Spin conditions in density-matrix bounds: nitrocarbene (CHNO₂), (6e, 6o)

The model geometry, chosen for the triplet, is planar Cs, with these bond lengths in Å: C–N 1.40; N–O1 1.22; N–O2 1.21; C–H 1.09. Angles: O1–N–C 115°, O2–N–C 118°, H–C–N 124°. Dihedral: O1–N–C–H 0°. H is the Coulomb Hamiltonian of 6 electrons in the 6 natural orbitals of a CASSCF/cc-pVDZ solution, averaged equally over ³A″ and ¹A′, with 12 inner orbitals (11 a′, 1 a″) kept full. This finite model is defined by its integrals in double precision, and its lower bounds say nothing about the continuum.

Orbitals (Cs labels; main atomic weights):
1 (a′): σ(C–H); H 1s 41%, C 2p 29%
2 (a″): nonbonding π; O1 2p 50%, O2 2p 49%
3 (a′): on C; C 2p 71%, C 2s 22%
4 (a″): π on C; C 2p 87%
5 (a″): π*(C–N, N–O); N 2p 38%, O2 2p 25%, O1 2p 24%
6 (a′): σ*(C–H); H 1s 54%, C 2p 23%

The determinant Φ with occupations |221100⟩ and unpaired spins up lies at −242.3810 hartree. E is H's lowest triplet eigenvalue, in millihartree (mEh) from there, and −E will be called the correlation energy. How much does each way of imposing the spin tighten the lower bound, and can the bounds order the triplet and the singlet of this H?

Energy bounds are rounded outwards (lower ones down, upper ones up). The gaps and percentages that follow come from the printed numbers.

⟨H⟩ is linear in the one- and two-electron density matrices (the moments), so its minimum under conditions that every state obeys is a lower bound, here certified in interval arithmetic. The minimizing moments are called the optimum. With annihilators a, occupations n = a†a and their total N, ⟨B†B⟩ ≥ 0 for any linear combination B of monomials aa (D), a†a† (Q) or a†a (G). For aaa (T1) or a†aa (T2), the three-electron terms cancel in ⟨B†B + BB†⟩ ≥ 0. T2′ is ⟨B†B + CC†⟩ ≥ 0, where C is of type a†aa and B adds single annihilators to it.

Full CI (99 ³A″ functions) gives a state Ψ with the leading weights |221100⟩ 0.905, |201120⟩ 0.054, |201210⟩ 0.020, |221010⟩ 0.0098, |021102⟩ 0.0063, |121101⟩ 0.0021 and occupations 1.981, 1.850, 0.999, 1.010, 0.141, 0.019. Ψ proves E ≤ −71.962 and is numerically exact, so a lower bound's gap to that is its own slack. The lowest singlet (¹A′, led by |222000⟩ 0.823, |220200⟩ 0.064) is at most −41.882, the lowest quintet (⁵A″, led by |211110⟩ 0.989, |011112⟩ 0.0070) is at most 94.1 and the lowest septet (⁷A″, led by |111111⟩ 1.00) is at most 801.3.

With only ⟨X(N − 6)⟩ = 0, for X = 1 or a†a, every spin is admitted. ⟨X(S_z − 1)⟩ = 0 admits every S ≥ 1. ⟨S²⟩ = 2 on spin-averaged moments admits mixtures, such as 2/3 singlet and 1/3 quintet (2/3×0 + 1/3×6 = 2). Those trial states give 2/3×(−41.882) + 1/3×94.1 ≈ 3.4, which is above E, so this mixture does no harm. One can also fix ⟨S²⟩ together with any S_z of the triplet. In the top component, S_z = 1, which is Ψ's and has 4 ↑ and 2 ↓ electrons, ⟨S₋S₊⟩ = 2 − 1×2 = 0, so ⟨XS₊⟩ = 0 as well.

Lower bounds on E, with gaps over the correlation energy:
imposed | moments | DQG | DQG+T1 | DQG+T1+T2′ | seconds | ⟨S²⟩ at DQG
no spin | 201 | −80.70 (12%) | −73.98 (2.8%) | −72.110 (0.21%) | 0.04/0.08/0.4 | 1.81
S², averaged | 201 | −80.01 (11%) | −73.478 (2.1%) | −72.103 (0.20%) | 0.04/0.08/0.5 | 2.00
S_z = 1 alone | 498 | −72.793 (1.2%) | −72.098 (0.19%) | −71.968 (0.0083%) | 0.2/0.3/1.9 | 2.00
S², S_z = 0 | 498 | −78.85 (9.6%) | −72.731 (1.1%) | −72.061 (0.14%) | 0.1/0.3/1.8 | 2.00
S², S_z = 1, S₊ | 498 | −72.728 (1.1%) | −72.079 (0.16%) | −71.967 (0.0069%) | 0.2/0.3/2.0 | 2.00

The top component closes 90% of the averaged DQG gap. In a true triplet, the projection theorem gives that component's n↑, n↓ = n/2 ± 1/2 ⟨s·S⟩ for an orbital with occupation n and spin s. At the DQG optima (uncertified):
orbital | n↑, n↓ in Ψ | top component | averaged n | averaged ⟨s·S⟩ | implied n↑, n↓
1 | 0.992, 0.989 | 0.992, 0.989 | 1.976 | −0.005 | 0.986, 0.991
2 | 0.925, 0.925 | 0.925, 0.922 | 1.837 | 0.033 | 0.935, 0.902
3 | 0.999, 0.001 | 0.998, 0.002 | 1.013 | 1.026 | 1.020, −0.007
4 | 0.988, 0.022 | 0.988, 0.023 | 1.011 | 0.950 | 0.981, 0.031
5 | 0.086, 0.055 | 0.087, 0.055 | 0.140 | −0.007 | 0.067, 0.074
6 | 0.010, 0.009 | 0.010, 0.009 | 0.023 | 0.003 | 0.013, 0.010
No triplet has n₃↑ = 1.020 or n₃↓ = −0.007.

Even in the top component, the DQG optimum violates T1, for example on orbitals 1 [σ(C–H)], 4 [π on C] and 6 [σ*(C–H)]. Take B₁ = a₄↑a₁↓a₁↑ and B₂ = a₆↑a₄↓a₁↑ (braces are anticommutators).
rounded mean of | Ψ | DQG
{B₁†, B₁} = n₁↑n₁↓n₄↑ + (1−n₁↑)(1−n₁↓)(1−n₄↑) = 1 − n₁↑ − n₁↓ − n₄↑ + n₁↑n₁↓ + n₁↑n₄↑ + n₁↓n₄↑ | 0.9790 | 0.9807
{B₂†, B₂} = n₁↑n₄↓n₆↑ + (1−n₁↑)(1−n₄↓)(1−n₆↑) | 0.0014 | 0.0005
{B₁†, B₂} = [n₁↑ + (1−n₁↑)]a†₁↓a†₄↑a₆↑a₄↓ = a†₁↓a†₄↑a₆↑a₄↓ | −0.0358 | −0.0356
In the last column the cross term's size exceeds the Cauchy–Schwarz limit √(0.9807×0.0005) = 0.0221. For B = B₁ + 19B₂, ⟨B†B + BB†⟩ = 0.9807 + 361×0.0005 − 38×0.0356 = −0.1916, against 0.1240 in Ψ. Alone, this 2×2 block gives E ≥ −72.707, closing 2.7% of the gap.

There too, the DQG optimum violates T2, for example on orbitals 1 [σ(C–H)], 2 [nonbonding π] and 6 [σ*(C–H)]. Take B₁ = a†₂↓a₆↓a₆↑ and B₂ = a†₂↓a₆↑a₁↓.
rounded mean of | Ψ | DQG
{B₁†, B₁} = (1−n₂↓)n₆↑n₆↓ + n₂↓(1−n₆↑)(1−n₆↓) = n₂↓ − n₂↓n₆↑ − n₂↓n₆↓ + n₆↑n₆↓ | 0.9153 | 0.9159
{B₂†, B₂} = n₁↓(1−n₂↓)n₆↑ + (1−n₁↓)n₂↓(1−n₆↑) | 0.0010 | −0.0002
{B₁†, B₂} = −[(1−n₂↓)n₆↑ − n₂↓(1−n₆↑)]a†₆↓a₁↓ = (n₂↓ − n₆↑)a†₆↓a₁↓ | −0.0203 | −0.0224
The last column's −0.0002 for B₂ is already impossible, and the cross term makes it worse. For B = B₁ + 24B₂, ⟨B†B + BB†⟩ = 0.9159 − 576×0.0002 − 48×0.0224 = −0.2745, against 0.5169 in Ψ. Alone, this 2×2 block gives E ≥ −72.725, closing 0.4% of the gap.

With averaged moments, the DQG optimum violates T1, for example on orbitals 2 [nonbonding π] and 3 [on C]. For B = a₃↓a₃↑a₂↑, {B†, B} = n₂↑n₃↑n₃↓ + (1−n₂↑)(1−n₃↑)(1−n₃↓) = 1 − n₂↑ − n₃↑ − n₃↓ + n₂↑n₃↑ + n₂↑n₃↓ + n₃↑n₃↓ has the mean 0.001 in the averaged Ψ, but −0.015 in that optimum.

The singlet is bounded with averaged moments and ⟨S²⟩ = 0. With the top component's bounds and the two trial energies, that encloses its height above the triplet.
conditions | singlet ≥ | at least | at most
DQG | −46.02 | −46.02 − (−71.962) = 25.942 | −41.882 − (−72.728) = 30.846
DQG+T1 | −42.708 | −42.708 − (−71.962) = 29.254 | −41.882 − (−72.079) = 30.197
DQG+T1+T2′ | −41.970 | −41.970 − (−71.962) = 29.992 | −41.882 − (−71.967) = 30.085
DQG proves that the triplet is the lower of the two in these orbitals, and the last rung pins the splitting to a width of 0.093, or 0.31% of the trial energies' difference.